TM gap above band 6 of a hexagonal photonic crystal of round rods, with plane group p6

Light in the plane of an infinite crystal obeys −∇²E = (2πν)² εE, for the field perpendicular to the plane, where ν is 1 over the vacuum wavelength. The cell is spanned by two unit vectors 120° apart. With centres in fractional coordinates, ε = 12 in discs of radius 0.11 centred at (0.05, 0.35), (0.3, 0.95), (0.35, 0.3), (0.65, 0.7), (0.7, 0.05) and (0.95, 0.65); and ε = 1 elsewhere. Bound max ν₆(k) and min ν₇(k) over the Brillouin zone.

Bounds, including that on |k|, are rounded outwards (lower ones down, upper ones up). So are the percentages that bound gap/midgap, which come from the printed bounds on ν.

Wave vectors are listed in the reciprocal basis, so exp(2πi G·r) is periodic for integers G = (h, j), and |G|² = (4/3)[h² + hj + j²]. The discs fill f = 6×π×0.11²/(√3/2) ≈ 0.2634 of the cell. So ε has mean 3.897 and Fourier coefficients 11 × f F S, where F = 2J₁(x)/x at x = 2π|G| × radius, and S is the mean of exp(−2πi G·r) over the centres. These are the first few, with each entry calculated from unrounded values:

G | G² | x | F | S | coefficient
(1, 0) | 4/3 | 0.80 | 0.922 | 0.018 | 0.048
(1, 1) | 4 | 1.38 | 0.779 | −0.466 | −1.051
(2, 0) | 16/3 | 1.60 | 0.714 | −0.103 | −0.213
(1, 2) | 28/3 | 2.11 | 0.537 | 0.420 | 0.654
(2, 1) | 28/3 | 2.11 | 0.537 | −0.301 | −0.468
(3, 0) | 12 | 2.39 | 0.436 | 0.783 | 0.988
(2, 2) | 16 | 2.76 | 0.305 | −0.333 | −0.294

Write [g] for a function's matrix in the kept plane waves. Ritz's method, with [ε], gives upper bounds. By Cauchy–Schwarz, multiplication by a positive g is at least the operator that is [1/g]⁻¹ on those waves and 0 on the rest. Apply that to g = c − ε, with a constant c > 12. The omitted waves then decouple and see ε = c. So replacing [ε] by c − [1/g]⁻¹ gives lower bounds, so long as each omitted wave has |k + G|² ≥ cν².

Symmetry and time reversal leave 1/6 of the zone, a triangle with corners Γ = (0, 0), K′ = (2/3, −1/3) and K = (1/3, 1/3). There |k| ≤ 0.667, so c = (least omitted |G| − 0.667)²/0.94², rounded down, serves up to ν = 0.94. Where a coarse search puts the edges:

waves | next G² | c | ν₆ at (1/6, −1/12) | ν₇ at Γ | time
13 | 16/3 | 3.05 | ≤ 0.655, no lower bound | ≤ 0.892, no lower bound | 5 ms
43 | 52/3 | 13.8 | [0.552, 0.627] | [0.586, 0.839] | 11 ms
121 | 48 | 44.3 | [0.6125, 0.6189] | [0.779, 0.793] | 44 ms
349 | 388/3 | 129 | [0.6171, 0.6182] | [0.7884, 0.7910] | 0.5 s

With 349 waves, the symmetry points and corners have:

k | vacuum ν² | ν₆ | ν₇
Γ | 0, 4/3 (×6) | [0.616, 0.618] | [0.788, 0.791]
M = (1/2, 0) | 1/3 (×2), 1 (×2), 7/3 (×4) | [0.592, 0.595] | [0.875, 0.878]
K′ | 4/9 (×3), 16/9 (×3), 28/9 (×6) | [0.578, 0.580] | [0.877, 0.881]

The quadratic form is convex in k. So on a triangle, the top Ritz value in the centre's six lowest states is greatest at a corner, and bounds ν₆ from above. Five triangles give ν₆ ≤ 0.6263:

corners | its ν there
Γ, (1/6, −1/12), (1/6, 1/6) | 0.6227, 0.6210, 0.6263
(1/6, −1/12), (1/3, −1/6), (1/6, 1/6) | 0.6213, 0.6200, 0.6241
(1/6, 1/6), (1/3, −1/6), (1/3, 1/12) | 0.6189, 0.6232, 0.6095
(1/6, 1/6), (1/3, 1/12), K | 0.6206, 0.6087, 0.5879
(1/3, −1/6), K′, K | 0.6254, 0.6058, 0.6172

For ν₇, take the lower-bound form, replace it by its tangent in k at the centre, and add a large penalty, of rank six, on its own six lowest states there. The least eigenvalue is then at most ν₇², and concave in k, so it's least at a corner. Five triangles give ν₇ ≥ 0.7842:

corners | its ν there
Γ, (1/6, −1/12), (1/12, 1/12) | 0.7842, 0.7957, 0.7957
(1/12, 1/12), (1/6, −1/12), (1/6, 1/6) | 0.7984, 0.7905, 0.8214
(1/6, −1/12), (1/3, −1/6), (1/6, 1/6) | 0.7948, 0.8208, 0.8137
(1/6, 1/6), (1/3, −1/6), K | 0.8246, 0.7965, 0.8539
(1/3, −1/6), K′, K | 0.8140, 0.8565, 0.8328

Now bisect the worst cell repeatedly, each half keeping its parent's bound if that is better.

triangles | max ν₆ ≤ | min ν₇ ≥ | gap/midgap ≥ | time
1 + 1 | 0.6551 | 0.7318 | 11.0% | 0.1 s
5 + 5 | 0.6263 | 0.7842 | 22.3% | 0.7 s
20 + 20 | 0.6204 | 0.7884 | 23.8% | 2.7 s
80 + 20 | 0.6184 | 0.7884 | 24.1% | 4.4 s
240 + 20 | 0.6183 | 0.7884 | 24.1% | 9.5 s

So 0.6183 < ν < 0.7884 has no TM mode. Conversely ν₆ ≥ 0.6171 at (1/8, 0) and ν₇ ≤ 0.7910 at Γ, which encloses both edges and limits the ratio to 24.7%. Before rounding, the cutoff's uncertainty in those two levels makes up nearly all of the enclosures' combined width. Those two Ritz states hold 95% and 70% of their electric energy where ε = 12.

With 151 waves and other sizes:

radius | max ν₆ | min ν₇
0.095 | [0.652, 0.663] | [0.876, 0.896]
0.105 | [0.622, 0.633] | [0.807, 0.826]
0.115 | [0.598, 0.608] | [0.743, 0.761]
0.125 | [0.579, 0.587] | [0.685, 0.702]

Raising ε anywhere lowers every frequency, so 0.663 < ν < 0.685 stays free of TM modes even if each radius errs independently by up to 0.015.